Barta and Temple with polynomials for a Coulomb-plus-quadratic potential in a ball

(a) A particle in the unit ball, with ψ = 0 on the boundary, has H = −∇² + V with V = 2/r + 20r² (ħ²/2m = 1). E₀ is its lowest energy with angular momentum ℓ = 1. Enclose E₀.
(b) As in (a), with V = 3/r + 20r².
(c) As in (a), with V = 6/r + 20r².

Bounds are rounded outwards (lower ones down, upper ones up), the second level without V is rounded down, and energy variances are rounded up. Gaps and percentages come from the rounded numbers as printed.

(a) Writing ψ = rYf(r), with Y a spherical harmonic, makes f a radial function in 5 dimensions, with ∇²f = f″ + 4f′/r and weight r⁴.

If f > 0 inside, Barta's inequality gives E₀ ≥ inf U, where U = Hf/f.

For f = (1 − r)(1 − 2r/3) = 1 − 5r/3 + 2r²/3, Hf = 26/(3r) − 10 + 4r/3 + 20r² − 100r³/3 + 40r⁴/3, and
  r(3 − 2r)(U − 115/4) = 26 − 361r/4 + 115r²/2 + 60r³ − 40r⁴ = (r − 1/2)²[(1 − r)(20 + 40r) + 119/16] + (961/16)(r − 35/62)² ≥ 0
so E₀ ≥ 115/4 = 28.75.

Without V the second level of this sector is j² > 59, with j the second zero of the Bessel function of order 3/2. As
  r(V − 8) = 2 − 8r + 20r³ = (r − 1/3)²(22/3 + 20r) + 6(r − 4/9)² ≥ 0
H's second level is E₁ ≥ 59 + 8 = 67 = ρ. If E₁ ≥ ρ, then (H − E₀)(H − ρ) ≥ 0, so a state of mean energy η < ρ and variance σ² gives Temple's bounds η − σ²/(ρ − η) ≤ E₀ ≤ η.

For f = 1 − r − r²/2 + r³/2, (H − 31)f = 6/r − 28 + 21r + 73r²/2 − 71r³/2 − 10r⁴ + 10r⁵. Averaging over the normalized measure, ⟨rⁿ⟩ = 5/(n + 5). Then
  ‖f‖² = ⟨1 − 2r + 2r³ − 3r⁴/4 − r⁵/2 + r⁶/4⟩ = 1 − 5/3 + 5/4 − 5/12 − 1/4 + 5/44 = 1/33
  (f, (H − 31)f) = ⟨6/r − 34 + 46r + 65r²/2 − 193r³/2 + 71r⁴/4 + 56r⁵ − 91r⁶/4 − 10r⁷ + 5r⁸⟩ = 15/2 − 34 + 115/3 + 325/14 − 965/16 + 355/36 + 28 − 455/44 − 25/6 + 25/13 = 1691/144144
  ‖(H − 31)f‖² = ⟨36/r² − 336/r + 1036 − 738r − 2029r² + 3401r³ + 2085r⁴/4 − 7143r⁵/2 + 3801r⁶/4 + 1440r⁷ − 610r⁸ − 200r⁹ + 100r¹⁰⟩ = 60 − 420 + 1036 − 615 − 10145/7 + 17005/8 + 3475/12 − 7143/4 + 19005/44 + 600 − 3050/13 − 500/7 + 100/3 = 9461/24024
so η = 31 + (1691/144144)/(1/33) = 137099/4368 and σ² = (9461/24024)/(1/33) − (1691/4368)² < 12.9. Thus E₀ ≥ 137099/4368 − 12.9/(67 − 137099/4368) > 31.02.

So 31.02 ≤ E₀ ≤ 31.39, a gap of 1.8% of the kinetic energy (20.3). Numerically (uncertified) E₀ ≈ 31.234. On the same scale the lower bounds 28.75 and 31.02 miss it by 12% and 1.1%, and the upper by 0.77%.

(b) For f = (1 − r)(1 − 2r/3) = 1 − 5r/3 + 2r²/3, Hf = 29/(3r) − 35/3 + 2r + 20r² − 100r³/3 + 40r⁴/3, and
  r(3 − 2r)(U − 61/2) = 29 − 195r/2 + 61r² + 60r³ − 40r⁴ = (r − 1/2)²[(1 − r)(20 + 40r) + 39/8] + (529/8)(r − 27/46)² ≥ 0
so E₀ ≥ 61/2 = 30.5.

As
  r(V − 32/3) = 3 − 32r/3 + 20r³ = (r − 5/12)²(119/12 + 20r) + (27/4)(r − 47/108)² ≥ 0
H's second level is E₁ ≥ 59 + 32/3 > 69 = ρ.

For f = 1 − r − r²/2 + r³/2, (H − 33)f = 7/r − 31 + 45r/2 + 38r² − 73r³/2 − 10r⁴ + 10r⁵. Averaging over the normalized measure, ⟨rⁿ⟩ = 5/(n + 5). Then
  ‖f‖² = ⟨1 − 2r + 2r³ − 3r⁴/4 − r⁵/2 + r⁶/4⟩ = 1 − 5/3 + 5/4 − 5/12 − 1/4 + 5/44 = 1/33
  (f, (H − 33)f) = ⟨7/r − 38 + 50r + 69r²/2 − 405r³/4 + 75r⁴/4 + 229r⁵/4 − 93r⁶/4 − 10r⁷ + 5r⁸⟩ = 35/4 − 38 + 125/3 + 345/14 − 2025/32 + 125/12 + 229/8 − 465/44 − 25/6 + 25/13 = 785/96096
  ‖(H − 33)f‖² = ⟨49/r² − 434/r + 1276 − 863r − 9443r²/4 + 3833r³ + 1123r⁴/2 − 3844r⁵ + 4089r⁶/4 + 1490r⁷ − 630r⁸ − 200r⁹ + 100r¹⁰⟩ = 245/3 − 1085/2 + 1276 − 4315/6 − 6745/4 + 19165/8 + 5615/18 − 1922 + 20445/44 + 3725/6 − 3150/13 − 500/7 + 100/3 = 29473/72072
so η = 33 + (785/96096)/(1/33) = 96881/2912 and σ² = (29473/72072)/(1/33) − (785/2912)² < 13.5. Thus E₀ ≥ 96881/2912 − 13.5/(69 − 96881/2912) > 32.89.

So 32.89 ≤ E₀ ≤ 33.27, a gap of 1.9% of the kinetic energy (20.3). Numerically (uncertified) E₀ ≈ 33.140. On the same scale the lower bounds 30.50 and 32.89 miss it by 13% and 1.2%, and the upper by 0.64%.

(c) For f = (1 − r)(1 − 2r/3) = 1 − 5r/3 + 2r²/3, Hf = 38/(3r) − 50/3 + 4r + 20r² − 100r³/3 + 40r⁴/3, and
  r(3 − 2r)(U − 178/5) = 38 − 594r/5 + 356r²/5 + 60r³ − 40r⁴ = (r − 3/5)²[(1 − r)(28 + 40r) + 40] + 32(r − 13/20)² + 2r/25 ≥ 0
so E₀ ≥ 178/5 = 35.6.

As
  r(V − 84/5) = 6 − 84r/5 + 20r³ = 20r(r − 3/5)² + 24(r − 1/2)² ≥ 0
H's second level is E₁ ≥ 59 + 84/5 > 75 = ρ.

For f = 1 − 3r/2 + r²/2, (H − 39)f = 12/r − 53 + 123r/2 + r²/2 − 30r³ + 10r⁴. Averaging over the normalized measure, ⟨rⁿ⟩ = 5/(n + 5). Then
  ‖f‖² = ⟨1 − 3r + 13r²/4 − 3r³/2 + r⁴/4⟩ = 1 − 5/2 + 65/28 − 15/16 + 5/36 = 23/1008
  (f, (H − 39)f) = ⟨12/r − 71 + 147r − 473r²/4 + 221r⁴/4 − 30r⁵ + 5r⁶⟩ = 15 − 71 + 245/2 − 2365/28 + 1105/36 − 15 + 25/11 = 2/693
  ‖(H − 39)f‖² = ⟨144/r² − 1272/r + 4285 − 6507r + 12037r²/4 + 6963r³/2 − 18999r⁴/4 + 1200r⁵ + 910r⁶ − 600r⁷ + 100r⁸⟩ = 240 − 1590 + 4285 − 10845/2 + 60185/28 + 34815/16 − 10555/4 + 600 + 4550/11 − 250 + 500/13 = 20015/16016
so η = 39 + (2/693)/(23/1008) = 9899/253 and σ² = (20015/16016)/(23/1008) − (32/253)² < 54.8. Thus E₀ ≥ 9899/253 − 54.8/(75 − 9899/253) > 37.59.

So 37.59 ≤ E₀ ≤ 39.13, a gap of 7.6% of the kinetic energy (20.2). Numerically (uncertified) E₀ ≈ 38.737. On the same scale the lower bounds 35.60 and 37.59 miss it by 16% and 5.7%, and the upper by 1.9%.